A donor with 31 nuclei, in a field

An electron spin 1/2 has H = 400 Sᶻ + Σ A S·I (model values, MHz) with 1 × ³¹P (I = 1/2, A = 60), 6 × ²⁹Si (I = 1/2, A = 40) and 24 × ²⁹Si (I = 1/2, A = 5). Bound the lowest energy E at M = Sᶻ + Σ Iᶻ = −11, 0 and 11.

Bounds are rounded outwards (lower ones down, upper ones up), and the pieces' minima and the coefficients in Hψ/ψ are rounded down. Gains and percentages come from the printed bounds.

A star of bonds has no sign problem, so by Perron–Frobenius each group's total spin K is maximal in the lowest state, K = (1/2, 3, 12). Give each a piece A S·K + βSᶻ − μm, with m = Sᶻ + Kᶻ. These sum to H − μM if Σβ = 400 + 2μ, and then E ≥ μM + the sum of their minima. Their lower Breit–Rabi levels are −A/4 − μm − ½√(A²(K+½)² + 2Aβm + β²), or AK/2 ± β/2 − μm in the stretched states m = ±(K+½). With μ = 0, β = (183, 200, 17) gives E ≥ −111.293 − 167.798 − 40.462 = −319.553 at every M.

Barta's bound is E ≥ min Hψ/ψ for any ψ > 0, with the off-diagonal elements made negative. View a group as 2K qubits with n up, and take ψ = Π zⁿ. To the diagonal energy, flip-flops add −Σ|A|z(2K − n)/2 with the electron up, and −Σ|A|n/(2z) with it down.

M = −11. The basis state Sᶻ = −1/2, Kᶻ = (1/2, 1, −12) gives E ≤ −(400 + 60×1/2 + 40×1 − 5×12)/2 = −205. With μ = −15 the minima are:
  A = 60, β = 101, at m = 0: −15 − ½√(60² + 101²) ≥ −73.739
  A = 40, β = 212, at m = 1/2: −10 + 7.5 − ½√(140² + 8480 + 212²) ≥ −137.615
  A = 5, β = 57, at m = −25/2 (stretched): 30 − 28.5 − 187.5 ≥ −186.000
So E ≥ −73.739 − 137.615 − 186.000 + 165 = −232.354. With z = (2.8, 2.2, 0.095), Hψ/ψ is at least:
  electron up, Σn = 4: −258.7 + 114n₁ + 64n₂ + 2.737n₃, least at (0, 0, 4): −247.752
  electron down, Σn = 5: −95 − 40.715n₁ − 29.091n₂ − 28.816n₃, least at (1, 4, 0): −252.079
So E ≥ −252.079 by Barta. Diagonalizing 20 states certifies [−220.9549, −220.9548], with ⟨Kᶻ⟩ ≈ (0.40, 1.04, −11.98).

M = 0. The basis state Sᶻ = −1/2, Kᶻ = (1/2, 3, −3) gives E ≤ −(400 + 60×1/2 + 40×3 − 5×3)/2 = −267.5. With μ = −2.5 the minima are:
  A = 60, β = 133, at m = 0: −15 − ½√(60² + 133²) ≥ −87.954
  A = 40, β = 115, at m = 5/2: −10 + 6.25 − ½√(140² + 23000 + 115²) ≥ −121.887
  A = 5, β = 147, at m = −5/2: −1.25 − 6.25 − ½√(62.5² − 3675 + 147²) ≥ −81.393
So E ≥ −87.954 − 121.887 − 81.393 = −291.234. With z = (2.7, 2.7, 2.7), Hψ/ψ is at least:
  electron up, Σn = 15: −472 + 111n₁ + 74n₂ + 9.25n₃, least at (0, 0, 15): −333.25
  electron down, Σn = 16: −95 − 41.112n₁ − 27.408n₂ − 3.426n₃, least at (1, 6, 9): −331.394
So E ≥ −333.25 by Barta. Diagonalizing 28 states certifies [−276.282, −276.281], with ⟨Kᶻ⟩ ≈ (0.49, 2.94, −2.95).

M = 11. The basis state Sᶻ = −1/2, Kᶻ = (1/2, 3, 8) gives E ≤ −(400 + 60×1/2 + 40×3 + 5×8)/2 = −295. With μ = −1.6 the minima are:
  A = 60, β = 156, at m = 0: −15 − ½√(60² + 156²) ≥ −98.571
  A = 40, β = 153.8, at m = 5/2: −10 + 4 − ½√(140² + 30760 + 153.8²) ≥ −142.028
  A = 5, β = 87, at m = 17/2: −1.25 + 13.6 − ½√(62.5² + 7395 + 87²) ≥ −56.335
So E ≥ −98.571 − 142.028 − 56.335 − 17.6 = −314.534. With z = (4, 5, 47), Hψ/ψ is at least:
  electron up, Σn = 26: −3445 + 150n₁ + 120n₂ + 120n₃, least at (0, 6, 20): −325
  electron down, Σn = 27: −95 − 37.5n₁ − 24n₂ − 2.554n₃, least at (1, 6, 20): −327.58
So E ≥ −327.58 by Barta. Diagonalizing 20 states certifies [−302.1393, −302.1392], with ⟨Kᶻ⟩ ≈ (0.49, 2.97, 8.02).

Each bound's distance from the upper end of E's enclosure, relative to that end's gain below the basis state. The last two bounds optimize a log ψ that is quadratic in the n's:
M | gain | pieces | Barta | quadratic, lower | quadratic, upper
−11 | 15.9548 | 71% | 195% | −221.08 (0.78%) | −220.9505 (0.027%)
0 | 8.781 | 170% | 649% | −279.81 (40%) | −276.258 (0.26%)
11 | 7.1392 | 174% | 356% | −304.01 (26%) | −302.1352 (0.056%)